A ring of 17 squares around 1/3 of a flux quantum

A B C D E F
G ○ ○ ○ H ·
I J ○ K L ·
M N O P Q ·

A flux f = 1/3 threads the hole ○, and the lettered unit squares are field-free, with Neumann walls. Bound the lowest eigenvalue λ₁ of the continuum magnetic Laplacian.

Bounds, including those on the difference between two levels, are rounded outwards (lower ones down, upper ones up). Gaps and that difference come from the printed bounds.

For an upper bound, let ψ have constant modulus, and let its phase change only across the strips from the hole to the outside: B, C, D, G, H and O of length 1; IJ, JN, KL and KP of length 2. They cross at right angles in J and K, and add like resistors, to Σ1/length = 8, so λ₁ ≤ (2π/3)²/(17×8) ≤ 0.0323.

From below, split ψ into its means on the squares and a remainder, which costs at least π². That gives 1/λ₁ ≤ 1/a + 1/π², where a is the lowest level of the squares' graph Laplacian, with the phase 2π/3 on NO. Less 0.0212, that matrix has these Gaussian pivots:

square | neighbours | diagonal | pivot
A | B G | 1.9788 | 1.979
B | A C | 1.9788 | 1.473
C | B D | 1.9788 | 1.300
D | C E | 1.9788 | 1.210
E | D F H | 2.9788 | 2.152
F | E | 0.9788 | 0.514
G | A I | 1.9788 | 1.110
H | E L | 1.9788 | 1.061
I | G J M | 2.9788 | 2.049
J | I N | 1.9788 | 1.491
K | L P | 1.9788 | 1.979
L | H K Q | 2.9788 | 1.513
M | I N | 1.9788 | 1.324
N | J M O | 2.9788 | 0.968
O | N P | 1.9788 | 0.945
P | K O Q | 2.9788 | 1.298
Q | L P | 1.9788 | 0.00015

All 17 are positive, so a > 0.0212 and λ₁ ≥ 0.0211. On Crouzeix–Raviart triangles of diameter h:

h | edges | Liu's bound | linear Ritz | gap/Ritz | time
1 | 117 | 0.0231 | 0.0280 | 18% | 20 ms
1/2 | 438 | 0.0242 | 0.0262 | 7.6% | 30 ms
1/4 | 1692 | 0.02479 | 0.02556 | 3.0% | 60 ms
1/8 | 6648 | 0.02500 | 0.02531 | 1.2% | 0.3 s

Given Liu's bound on a higher level, Lehmann–Goerisch with quartic elements encloses two.

f | graph bound | given | λ₁ | λ₂ | strips' bound
1/12 | 0.00133 | λ₃ ≥ 0.268 | 0.001597 to 0.001598 | 0.1822 to 0.1823 | π²/4896 ≤ 0.00202
1/6 | 0.00535 | λ₃ ≥ 0.3 | 0.006375 to 0.006376 | 0.1552 to 0.1553 | π²/1224 ≤ 0.00807
1/4 | 0.0119 | λ₃ ≥ 0.336 | 0.01427 to 0.01428 | 0.1280 to 0.1281 | π²/544 ≤ 0.0182
1/3 | 0.0211 | λ₃ ≥ 0.373 | 0.02515 to 0.02516 | 0.1029 to 0.1030 | π²/306 ≤ 0.0323
5/12 | 0.0323 | λ₃ ≥ 0.408 | 0.03843 to 0.03844 | 0.08090 to 0.08091 | 25π²/4896 ≤ 0.0504
1/2 | 0.0415 | λ₃ ≥ 0.427 | 0.04851 to 0.04852 | 0.06788 to 0.06790 | π²/136 ≤ 0.0726

At f = 1/2 they avoid crossing by 0.0193 to 0.0194, and the lower quartic state has these probabilities, in percent and uncertified:

 1.3  0.2  0.4  2.1  4.5  5.3
 3.2    ○    ○    ○  6.6    ·
 5.9  7.1    ○  9.6  9.0    ·
 7.4  8.1  9.3 10.0 10.0    ·